Freezing one spin at a time: a lower bound for a C₁₂H₁₂ dianion with one square in the Hubbard model

The neutral parent is C₁₂H₁₂, with the SMILES C=CC=CC1=C(C=CC=C)C=C1. Its 12 carbons, numbered in that order, have one π orbital each, and the 12 bonds are 1–2–…–10, 11–12, 5–12 and 6–11. The Hamiltonian is H = −Σ tᵢⱼhᵢⱼ + U Σ nᵢ↑nᵢ↓, where hᵢⱼ = Σσ (c†ᵢσ cⱼσ + h.c.) hops along a bond. The hopping tᵢⱼ is 1.1 on 1–2, 3–4, 7–8 and 9–10, 0.9 on 2–3, 4–5, 6–7 and 8–9, and 1 on the other bonds, with U = 1.

We bound E₀, the lowest energy of this finite lattice model with 14 π electrons, from below using only 12×12 matrices.

Bounds are rounded outwards (lower ones down, upper ones up), unless marked “about”. Gaps and percentages come from the printed numbers.

The Hückel levels are ±2.281, ±1.705, ±1.565, ±0.940, ±0.798 and 0 (twice), so 14 free electrons close a shell below a gap of 0.798. Minimizing the one-body part and the interaction separately gives about −12.58. From above, the best determinant found gives −10.4509 and a Lanczos vector of spin 0 over 627,264 determinants gives E₀ ≤ −10.6527, a correlation energy of 0.2018.

Every multiplet has a state with seven electrons of each spin. Write H = H↑ + H↓, where H↑ has the up spins' one-body terms and half of the interaction. The down electrons don't move in H↑ (a Falicov–Kimball model), so its minimum is found by freezing them on seven atoms, raising those by 0.5, and filling the lowest seven levels. H↓ has the same minimum. There are 792 patterns, in 396 symmetry classes, and all were bounded in interval arithmetic in 0.04 s. These are the lowest eight and the highest two. A bond is cut if just one of its ends holds a frozen electron.

frozen on | equivalent patterns | bonds cut | moving electrons there | energy ≥
{1, 2, 3, 4, 7, 9, 10} | 2 | 4 | 3.53 | −5.4735
{1, 2, 3, 4, 7, 8, 9} | 2 | 3 | 3.52 | −5.4671
{2, 4, 7, 8, 9, 10, 11} | 2 | 7 | 3.47 | −5.4669
{1, 2, 4, 7, 9, 10, 11} | 2 | 8 | 3.49 | −5.4668
{1, 2, 4, 7, 8, 9, 11} | 2 | 7 | 3.49 | −5.4594
{2, 3, 4, 7, 9, 10, 11} | 2 | 7 | 3.49 | −5.4575
{1, 2, 4, 5, 7, 9, 10} | 2 | 7 | 3.53 | −5.4561
{1, 2, 3, 4, 6, 7, 9} | 2 | 6 | 3.51 | −5.4553
{3, 4, 5, 6, 8, 11, 12} | 2 | 4 | 4.02 | −5.1830
{1, 3, 5, 6, 8, 11, 12} | 2 | 7 | 4.01 | −5.1727

With {1, 2, 3, 4, 7, 9, 10} frozen, the filled levels are −2.209, −1.378, −1.161, −0.547, −0.462, 0.086 and 0.198, and the next is 1.148. Before rounding, the filled levels add up to the table's first energy, so E₀ ≥ 2×(−5.4735) = −10.9470. That closes 85% of the distance from −12.58 to the upper bound and leaves 146% of the correlation energy.

Nothing yet makes the frozen and the moving electrons share one density, as the two spins do at Sᶻ = 0 in any multiplet. Adding Σ wᵢ(nᵢ↑ − nᵢ↓) to H↑ and subtracting it from H↓ leaves H unchanged, and keeps the halves mirror images. A moving electron now pays wᵢ and a frozen one −wᵢ. The table gives mean densities per spin and atom for the pattern above, each rounded on its own, and tuned values of w, with w₁ = 0.

equivalent atoms | frozen | moving | trial state | w
1, 10 | 1 | 0.54 | 0.56 | 0
2, 9 | 1 | 0.49 | 0.52 | −0.03
3, 8 | 1/2 | 0.62 | 0.60 | 0.01
4, 7 | 1 | 0.45 | 0.52 | −0.04
5, 6 | 0 | 0.70 | 0.65 | 0.03
11, 12 | 0 | 0.70 | 0.65 | 0.04

lowest patterns now | bonds cut | filled levels' sum ≥ | Σw over the pattern | energy ≥
{2, 4, 5, 6, 8, 10, 11} | 9 | −5.3117 | 0.04 | −5.3517
{1, 3, 6, 7, 9, 11, 12} | 8 | −5.3016 | 0.05 | −5.3516
{2, 3, 5, 6, 8, 10, 11} | 9 | −5.2611 | 0.09 | −5.3511
{2, 3, 5, 8, 9, 10, 11} | 8 | −5.3209 | 0.03 | −5.3509
{2, 4, 5, 6, 9, 11, 12} | 6 | −5.3105 | 0.04 | −5.3505
{1, 3, 6, 8, 9, 11, 12} | 8 | −5.2505 | 0.1 | −5.3505

So E₀ ≥ 2×(−5.3517) = −10.7034, and the gap shrinks by 83%, to 25% of the correlation energy. For other U and electron numbers N the same steps give:

U | N | a lowest pattern at w = 0 | bonds cut | E₀ ≥ | with tuned w | E₀ ≤ (determinant)
−4 | 14 | {1, 3, 5, 6, 8, 10, 11} | 10 | −35.452 | −35.181 | −33.004
0.5 | 14 | {1, 2, 3, 4, 7, 9, 10} | 4 | −12.735 | −12.592 | −12.512
2 | 14 | {2, 4, 7, 8, 9, 10, 11} | 7 | −7.616 | −7.283 | −6.337
4 | 14 | {2, 3, 4, 5, 6, 7, 9} | 6 | −1.804 | −1.483 | 0.829
8 | 14 | {2, 3, 4, 5, 6, 7, 9} | 6 | 7.780 | 8.117 | 11.098
16 | 14 | {2, 3, 4, 5, 6, 11, 12} | 2 | 24.445 | 24.969 | 27.716
1 | 12 | {1, 3, 5, 7, 9, 11} | 12 | −12.323 | −12.323 | −11.749
1 | 16 | {1, 2, 3, 4, 5, 6, 8, 9} | 5 | −8.129 | −7.960 | −7.630